Kerr modes with pair creation on an open chain of four sites

The a are boson annihilation operators, with no limit on the numbers n = a†a. Enclose the lowest eigenvalue E₀ of
  (a) H = 4a₁†a₁ + 4a₂†a₂ + 4a₃†a₃ + 4a₄†a₄ + a₁†²a₁² + 2a₂†²a₂² + 2a₃†²a₃² + a₄†²a₄² − (4a₁a₂ + 4a₁² + 4a₂a₃ + 4a₂² + 4a₃a₄ + 4a₃² + 4a₄² + h.c.)
  (b) H = −8a₁†a₁ − 8a₂†a₂ − 8a₃†a₃ − 8a₄†a₄ + 2a₁†²a₁² + 3a₂†²a₂² + 3a₃†²a₃² + 2a₄†²a₄² − (a₁a₂ + 2a₁² + a₂a₃ + 4a₂² + a₃a₄ + 4a₃² + 2a₄² + h.c.)
  (c) H = 4a₁†a₁ + a₂†a₂ + a₃†a₃ + 4a₄†a₄ + a₁†²a₁² + a₂†²a₂² + a₃†²a₃² + a₄†²a₄² − (a₁a₂ + 2a₁² + 2a₂a₃ + 6a₂² + a₃a₄ + 6a₃² + 2a₄² + h.c.)
  (d) H = 2a₁†a₁ − 2a₂†a₂ − 2a₃†a₃ + 2a₄†a₄ + 3a₁†²a₁² + 3a₂†²a₂² + 3a₃†²a₃² + 3a₄†²a₄² − (a₁a₂ + 8a₁² + a₂a₃ + 8a₂² + a₃a₄ + 8a₃² + 8a₄² + h.c.)

Bounds are rounded outwards (lower ones down, upper ones up). Percentages come from the rounded numbers as printed.

(a) With |A|² = A†A, put each term that changes the n's into a square:
  4|a₁ − a₂†|² = 4 + 4a₁†a₁ + 4a₂†a₂ − (4a₁a₂ + h.c.)
  4|a₂ − a₃†|² = 4 + 4a₂†a₂ + 4a₃†a₃ − (4a₂a₃ + h.c.)
  4|a₃ − a₄†|² = 4 + 4a₃†a₃ + 4a₄†a₄ − (4a₃a₄ + h.c.)
  |−4 + a₁²|² = 16 + a₁†²a₁² − (4a₁² + h.c.)
  (4/3)|−3 + a₂²|² = 12 + (4/3)a₂†²a₂² − (4a₂² + h.c.)
  (4/3)|−3 + a₃²|² = 12 + (4/3)a₃†²a₃² − (4a₃² + h.c.)
  |−4 + a₄²|² = 16 + a₄†²a₄² − (4a₄² + h.c.)
Since a†²a² = n(n − 1), what is left is −68 and a function of each whole number n:
  nothing on site 1
  (2/3)n₂(n₂ − 1) − 4n₂ ≥ −8, at n₂ = 3
  (2/3)n₃(n₃ − 1) − 4n₃ ≥ −8, at n₃ = 3
  nothing on site 4
The squares are nonnegative, so adding all this gives E₀ ≥ −84.

For an upper bound, take coherent states with α = (2, 1.8, 1.8, 2), which replace each a and a† by its α. Then ⟨H⟩ = 4·4 + 4·3.24 + 4·3.24 + 4·4 + 16 + 2·10.4976 + 2·10.4976 + 16 − 8·3.6 − 8·4 − 8·3.24 − 8·3.24 − 8·3.6 − 8·3.24 − 8·4 = −67.4496.

Hence −84 ≤ E₀ ≤ −67.4496, a gap of 25% of the trial energy's depth below the vacuum (at 0).

(b) Take
  |a₁ − a₂†|² = 1 + a₁†a₁ + a₂†a₂ − (a₁a₂ + h.c.)
  |a₂ − a₃†|² = 1 + a₂†a₂ + a₃†a₃ − (a₂a₃ + h.c.)
  |a₃ − a₄†|² = 1 + a₃†a₃ + a₄†a₄ − (a₃a₄ + h.c.)
  (2/3)|−3 + a₁²|² = 6 + (2/3)a₁†²a₁² − (2a₁² + h.c.)
  (4/3)|−3 + a₂²|² = 12 + (4/3)a₂†²a₂² − (4a₂² + h.c.)
  (4/3)|−3 + a₃²|² = 12 + (4/3)a₃†²a₃² − (4a₃² + h.c.)
  (2/3)|−3 + a₄²|² = 6 + (2/3)a₄†²a₄² − (2a₄² + h.c.)
What is left is −39 and
  (4/3)n₁(n₁ − 1) − 9n₁ ≥ −20, at n₁ = 4
  (5/3)n₂(n₂ − 1) − 10n₂ ≥ −20, at n₂ = 3
  (5/3)n₃(n₃ − 1) − 10n₃ ≥ −20, at n₃ = 3
  (4/3)n₄(n₄ − 1) − 9n₄ ≥ −20, at n₄ = 4
So E₀ ≥ −119.

For an upper bound, take coherent states with α = (1.8, 1.8, 1.8, 1.8). Then ⟨H⟩ = −8·3.24 − 8·3.24 − 8·3.24 − 8·3.24 + 2·10.4976 + 3·10.4976 + 3·10.4976 + 2·10.4976 − 2·3.24 − 4·3.24 − 2·3.24 − 8·3.24 − 2·3.24 − 8·3.24 − 4·3.24 = −95.904.

Hence −119 ≤ E₀ ≤ −95.904, a gap of 24% of the trial energy's depth below the vacuum (at 0).

(c) Take
  (1/4)|4a₁ − a₂†|² = 1/4 + 4a₁†a₁ + (1/4)a₂†a₂ − (a₁a₂ + h.c.)
  2|a₂ − a₃†|² = 2 + 2a₂†a₂ + 2a₃†a₃ − (2a₂a₃ + h.c.)
  (1/2)|a₃ − 2a₄†|² = 2 + (1/2)a₃†a₃ + 2a₄†a₄ − (a₃a₄ + h.c.)
  |−2 + a₁²|² = 4 + a₁†²a₁² − (2a₁² + h.c.)
  (6/7)|−7 + a₂²|² = 42 + (6/7)a₂†²a₂² − (6a₂² + h.c.)
  (6/7)|−7 + a₃²|² = 42 + (6/7)a₃†²a₃² − (6a₃² + h.c.)
  |−2 + a₄²|² = 4 + a₄†²a₄² − (2a₄² + h.c.)
What is left is −385/4 and
  nothing on site 1
  (1/7)n₂(n₂ − 1) − (5/4)n₂ ≥ −95/28, at n₂ = 5
  (1/7)n₃(n₃ − 1) − (3/2)n₃ ≥ −33/7, at n₃ = 6
  2n₄ ≥ 0, at n₄ = 0
So E₀ ≥ −1461/14 ≥ −104.3572.

For an upper bound, take coherent states with α = (1, 2.5, 2.5, 1). Then ⟨H⟩ = 4 + 6.25 + 6.25 + 4 + 1 + 39.0625 + 39.0625 + 1 − 2·2.5 − 4 − 4·6.25 − 12·6.25 − 2·2.5 − 12·6.25 − 4 = −92.375.

Hence −104.3572 ≤ E₀ ≤ −92.375, a gap of 13% of the trial energy's depth below the vacuum (at 0).

(d) Take
  (1/2)|2a₁ − a₂†|² = 1/2 + 2a₁†a₁ + (1/2)a₂†a₂ − (a₁a₂ + h.c.)
  |a₂ − a₃†|² = 1 + a₂†a₂ + a₃†a₃ − (a₂a₃ + h.c.)
  (1/2)|a₃ − 2a₄†|² = 2 + (1/2)a₃†a₃ + 2a₄†a₄ − (a₃a₄ + h.c.)
  (1/3)|−8 + 3a₁²|² = 64/3 + 3a₁†²a₁² − (8a₁² + h.c.)
  (4/15)|−10 + 3a₂²|² = 80/3 + (12/5)a₂†²a₂² − (8a₂² + h.c.)
  (4/15)|−10 + 3a₃²|² = 80/3 + (12/5)a₃†²a₃² − (8a₃² + h.c.)
  (1/3)|−8 + 3a₄²|² = 64/3 + 3a₄†²a₄² − (8a₄² + h.c.)
What is left is −199/2 and
  nothing on site 1
  (3/5)n₂(n₂ − 1) − (7/2)n₂ ≥ −69/10, at n₂ = 3
  (3/5)n₃(n₃ − 1) − (7/2)n₃ ≥ −69/10, at n₃ = 3
  nothing on site 4
So E₀ ≥ −1133/10 = −113.3.

For an upper bound, take coherent states with α = (1.6, 1.8, 1.8, 1.6). Then ⟨H⟩ = 2·2.56 − 2·3.24 − 2·3.24 + 2·2.56 + 3·6.5536 + 3·10.4976 + 3·10.4976 + 3·6.5536 − 2·2.88 − 16·2.56 − 2·3.24 − 16·3.24 − 2·2.88 − 16·3.24 − 16·2.56 = −104.0128.

Hence −113.3 ≤ E₀ ≤ −104.0128, a gap of 8.9% of the trial energy's depth below the vacuum (at 0).